Weighted clusters for the spin-1 Heisenberg model on a modulated honeycomb lattice, J = (1, 0.5, 0.2)

Spins 1 sit on an infinite honeycomb lattice with a periodic pattern of couplings. Its 2D cell has four sites (A1, A2, B1, B2), and A2(−1,0) is A2 shifted by (−1,0) cells. Each cell's six bonds form three symmetry classes:
class 1, J₁ = 1: A1–A2, A1–A2(−1,0) (making chains)
class 2, J₂ = 0.5: B1–B2, B1–B2(−1,0) (making chains)
class 3, J₃ = 0.2: A1–B1, A2–B2(0,1) (making dimers)
H = Σ J Sᵢ·Sⱼ counts each bond once, with ħ = 1. Bound the ground-state energy per site, e.

Bounds are rounded outwards (lower ones down, upper ones up). Unless stated otherwise, gaps and percentages come from the printed numbers.

Let c₁, c₂, c₃ be the means of ⟨S·S⟩ over each class. Then e = 0.5 c₁ + 0.25 c₂ + 0.1 c₃. Adding angular momenta shows 2c₁ ≥ −3 on a two-arm star (A1, A2, A2(−1,0)), 2c₂ ≥ −3 on a two-arm star (B1, B2, B2(−1,0)) and 2c₁ + c₃ ≥ −4 on a three-arm star (A1, A2, B1, A2(−1,0)). Multiplying by 0.15, 0.125 and 0.1 and summing gives e ≥ −1.2250.

Any state bounds e from above. These repeat a unit along the given cell vectors, perhaps with commuting or disjoint gates on top, so that interval arithmetic can evaluate them on the infinite lattice.
optimized unit | repeated by | e ≤
four unentangled spins | (1,0) (0,1) | −0.85 + 10⁻⁶
four spins with 6 commuting gates exp(−iθSᶻSᶻ), one a bond, in local axes | (1,0) (0,1) | −1.0409
two 10-site clusters | (4,−1) (1,1) | −1.0546
two 10-site clusters joined by three 3-site gates | (5,0) (0,1) | −1.0804

For Anderson's cluster bound, spread one cell's total couplings, 2 for c₁, 1 for c₂ and 0.4 for c₃, over the matching terms in a cluster, to make an operator W. Averaged over its symmetry copies, ⟨W⟩ = 4e in the ground state, so e ≥ λ/4 for its lowest eigenvalue λ. The weights can be tuned, and other terms added with weights that cancel over equivalent places, since neither changes that average. These are four of 26 clusters tried with tuned weights, each the best trade-off of bound and simplicity in its size range, except III, picked as a weaker contrast:
I, A1 with its three neighbours and two further sites: A1, B1, A2, A2(−1,0), B2, B2(−1,0)
II, A1 with its three neighbours and four further sites: A1, B1, A2, A2(−1,0), A1(1,0), A1(−1,0), B2, B2(−1,0)
III, a class-1 bond with its four neighbours and two further sites: A1, A2, B1, B2(0,1), A1(1,0), A2(−1,0), B2(−1,0), B1(1,1)
IV, A1 with its three neighbours and six further sites: A1, B1, A2, A2(−1,0), A1(1,0), A1(−1,0), B2, B2(−1,0), B1(1,0), B1(−1,0)

The table has certified lower bounds on e, with the number of free weights in brackets. The gap is from a row's best bound to the best trial state's energy, relative to that energy's magnitude, 1.0804.
cluster | sites | bonds by class | equal weights | tuned weights | added pair terms | added four-site terms | gap | seconds
I | 6 | 2+2+1 | −1.1920 | none free | none free | none free | 10% | <0.1
II | 8 | 4+2+1 | −1.1700 | −1.1475 (1) | −1.1428 (6) | −1.1428 (7) | 5.8% | 0.7
III | 8 | 3+2+2 | −1.2972 | −1.2730 (1) | −1.2710 (4) | −1.2710 (5) | 18% | 0.6
IV | 10 | 4+4+3 | −1.1880 | −1.1392 (3) | −1.1322 (16) | not run | 4.8% | 34
On IV, tuned weights close 45% of the gap from −1.1880 and added pair terms 6.5%. The 6 sites of I beat the 8 of III by 0.079.

Number the sites of IV from 1 to 10. Each row's terms share its weight evenly.
for | terms | equal weight | mean in a ground state of that W | tuned weight
c₁ | 1–3, 1–4 | 1 | −1.320 | 1.54
c₁ | 3–5, 4–6 | 1 | −1.567 | 0.46
c₂ | 2–7, 2–8 | 0.5 | −1.324 | 0.83
c₂ | 7–9, 8–10 | 0.5 | −1.560 | 0.17
c₃ | 1–2 | 2/15 | −0.879 | 0.46
c₃ | 5–9, 6–10 | 4/15 | −1.148 | −0.06
Equal weights let c₁ be −1.567 on 3–5 but −1.320 on the equivalent 1–3. Tuning gives these two terms the weights 0.23 and 0.77, and both means become −1.401 in a mixture of the tuned W's lowest states. For total Sᶻ = 0, 1, 2, 3, 4, W's lowest levels are −4.5566, −4.5512, −4.5366, −4.4581, −4.3214, and no other sector goes below the least of them. With these rounded weights, interval Cholesky factorization proves W ≥ −4.5567, so e ≥ −1.1392.

That optimum still tells apart operators that the lattice makes equivalent. Added terms equalize the sets (a), (b) and (c) in turn, each the best of up to four tried, using three of the 13 further free weights.
set | added terms | mean just before its turn | weight
(a) | S·S on 2–9, 2–10 | 0.904 | −0.27
(a) | S·S on 7–8 | 0.947 | 0.27
(b) | S·S on 1–5, 1–6 | 0.885 | −0.49
(b) | S·S on 3–4 | 0.914 | 0.49
(c) | S·S on 1–7, 1–8 | 0.734 | −0.16
(c) | S·S on 5–7, 6–8 | 0.778 | 0.16
The six earlier weights are now 1.87, 0.13, 0.99, 0.01, 0.46, −0.06. With this rounding, W ≥ −4.5323, so e ≥ −1.1331, a gain of 0.0061. With unrounded weights, the three steps bring 42%, 45% and 13% of the gain. The table's −1.1322 comes from a separate certificate, with all 16 free weights tuned to seven decimals.

The best lower bound is the table's entry for IV with added pair terms, whose certificate isn't printed. So −1.1322 ≤ e ≤ −1.0804, which is 0.2304 to 0.2822 below the unentangled state's −0.85. Quantum Monte Carlo on 960 sites at temperature 1/20 gives an uncertified −1.0933 ± 0.0002, 75% of the way from the lower bound to the upper.
uncertified mean | optimum of cluster IV | best trial state | difference × coefficient in e
c₁ | −1.3925 | −1.3659 | 0.0133
c₂ | −1.3921 | −1.3508 | 0.0103
c₃ | −0.8789 | −0.5972 | 0.0282
The last column adds up to 0.0518, which is cluster IV's gap.

Retuning cluster II, without added terms, at other values of J₃ gives these bounds, beside its uncertified means:
J₃ | e ≥ | c₁ | c₂ | c₃
−0.4 | −1.2264 | −1.41 | −1.44 | 0.81
−0.2 | −1.1506 | −1.43 | −1.48 | 0.69
0 | −1.0933 | −1.44 | −1.50 | 0.14
0.4 | −1.2464 | −1.36 | −1.37 | −1.13
0.6 | −1.3685 | −1.30 | −1.30 | −1.30
1 | −1.6496 | −1.21 | −1.20 | −1.49
Used as a trial state at another J₃, the original ground state has energy e + (0.5 c₃)(J₃ − 0.2), which can't be below that row's bound. Since e ≤ −1.0804, J₃ = 1 gives c₃ ≥ (−1.6496 + 1.0804)/0.4 ≥ −1.423 and J₃ = 0 gives c₃ ≤ (−1.0933 + 1.0804)/(−0.1) ≤ 0.129.